Three charged spinless bosons on a sphere around a monopole

Three charged spinless bosons move on a continuous sphere of radius R = 8 bohr, pierced evenly by five flux quanta (all Landau levels, no Zeeman term). In units of R and ħ²/mR², and with kinetic momenta π, H = Σ½πᵢ² + ΣV over three pairs, with V = 8/r along the chord r. E is the lowest level with L = 15/2.

Bounds are rounded outwards (lower ones down, upper ones up). Gaps come from the printed numbers.

Shells l = 5/2, 7/2, 9/2, 11/2, … have energies 1.25, 4.75, 9.25, 14.75, … This symmetry first occurs in the configuration (5/2)³, and has 1, 1, 2, 2, 1, 4, 2, … multiplets at kinetic energies 3.75, 7.25, 10.75, 11.75, 14.25, 15.25, 17.25, … So r ≤ 2 gives E ≥ 3.75 + 3 × 4 = 15.75.

In Legendre polynomials 1/r = ΣPₖ and r = 4/3 − (4/5)P₁ − (4/21)P₂ − (4/45)P₃ − (4/77)P₄ − … By exchange symmetry and angular momentum J, that state and the first of some other symmetries have these numbers of pairs.
pair | J | ⟨1/r⟩ = ⟨P₀⟩ + ⟨P₁⟩ + … | ⟨r⟩ | L = 15/2 | L = 11/2 | L = 9/2 | L = 7/2
(5/2)², symmetric | 1 | 1 − 31/49 + 23/98 − 11/294 − 1/294 + … = 130/231 | 1800/1001 | 0 | 0 | 0 | 9/7
(5/2)², symmetric | 3 | 1 − 11/49 − 29/196 + 79/1764 + 19/1764 + … = 1105/1617 | 1.5366 | 0 | 14/9 | 13/6 | 2/3
(5/2)², symmetric | 5 | 1 + 25/49 + 25/196 + 25/1764 + 1/1764 + … = 4199/2541 | 0.89959 | 3 | 13/9 | 5/6 | 22/21
For L = 15/2, first order is 3.75 + 8 × (4.9575), so E ≤ 43.410. Bazley's V ≥ Π(ΠV⁻¹Π)⁻¹Π, with Π projecting on this configuration, puts 1/⟨r⟩ for ⟨1/r⟩, giving 3.75 + 8 × (3.3349) ≈ 30.429, but the untouched levels start at 7.25, so only that much is proved.

Projecting V + c on all products under a kinetic cut leaves the others above cut − 3c. For example 1/(V + 11.3) ≈ 0.0556 − 0.0152P₁ − 0.00887P₂ − 0.00579P₃ − … Against Rayleigh–Ritz there, relative to the Coulomb shift 21.9:
cut | multiplets | c | lower | upper | gap | time
10.75 | 2 | 0 | 10.750 | 30.826 | 92% | 8 ms
15.25 | 7 | 0 | 15.250 | 26.138 | 50% | 20 ms
19.75 | 16 | 0 | 19.750 | 25.639 | 27% | 30 ms
25.25 | 33 | 0 | 25.250 | 25.628 | 1.7% | 70 ms
33.25 | 70 | 2.5 | 25.6175 | 25.6259 | 0.038% | 0.16 s
44.25 | 146 | 6.2 | 25.6183 | 25.6247 | 0.029% | 0.49 s
59.75 | 294 | 11.3 | 25.6189 | 25.6239 | 0.023% | 1.8 s
At the last cut c = 0 would give 25.6181. Altogether 25.6189 ≤ E ≤ 25.6239. In the trial state's main configurations, the projected (and trial) state has weight 0.456 (0.455) in (5/2)²(7/2), 0.185 (0.186) in (5/2)(7/2)², 0.183 (0.181) in (5/2)³, 0.134 (0.136) in (5/2)²(9/2) and 0.035 (0.036) in (5/2)(7/2)(9/2), and its pairs average P₁ ≈ −0.135 (−0.136), P₂ ≈ −0.174 (−0.175) and P₃ ≈ 0.018 (0.018).

The same method encloses those other symmetries' lowest levels.
symmetry | first in | first order | lowest level | against E
L = 11/2 | (5/2)³ | 3.75 + 8 × (1.0630 + 2.3869) ≈ 31.349 | [23.3622, 23.3693] | 2.2496 to 2.2617 below
L = 9/2 | (5/2)³ | 3.75 + 8 × (1.4806 + 1.3771) ≈ 26.612 | [21.3782, 21.3805] | 4.2384 to 4.2457 below
L = 7/2 | (5/2)³ | 3.75 + 8 × (0.7236 + 0.4556 + 1.7312) ≈ 27.033 | [21.4074, 21.4112] | 4.2077 to 4.2165 below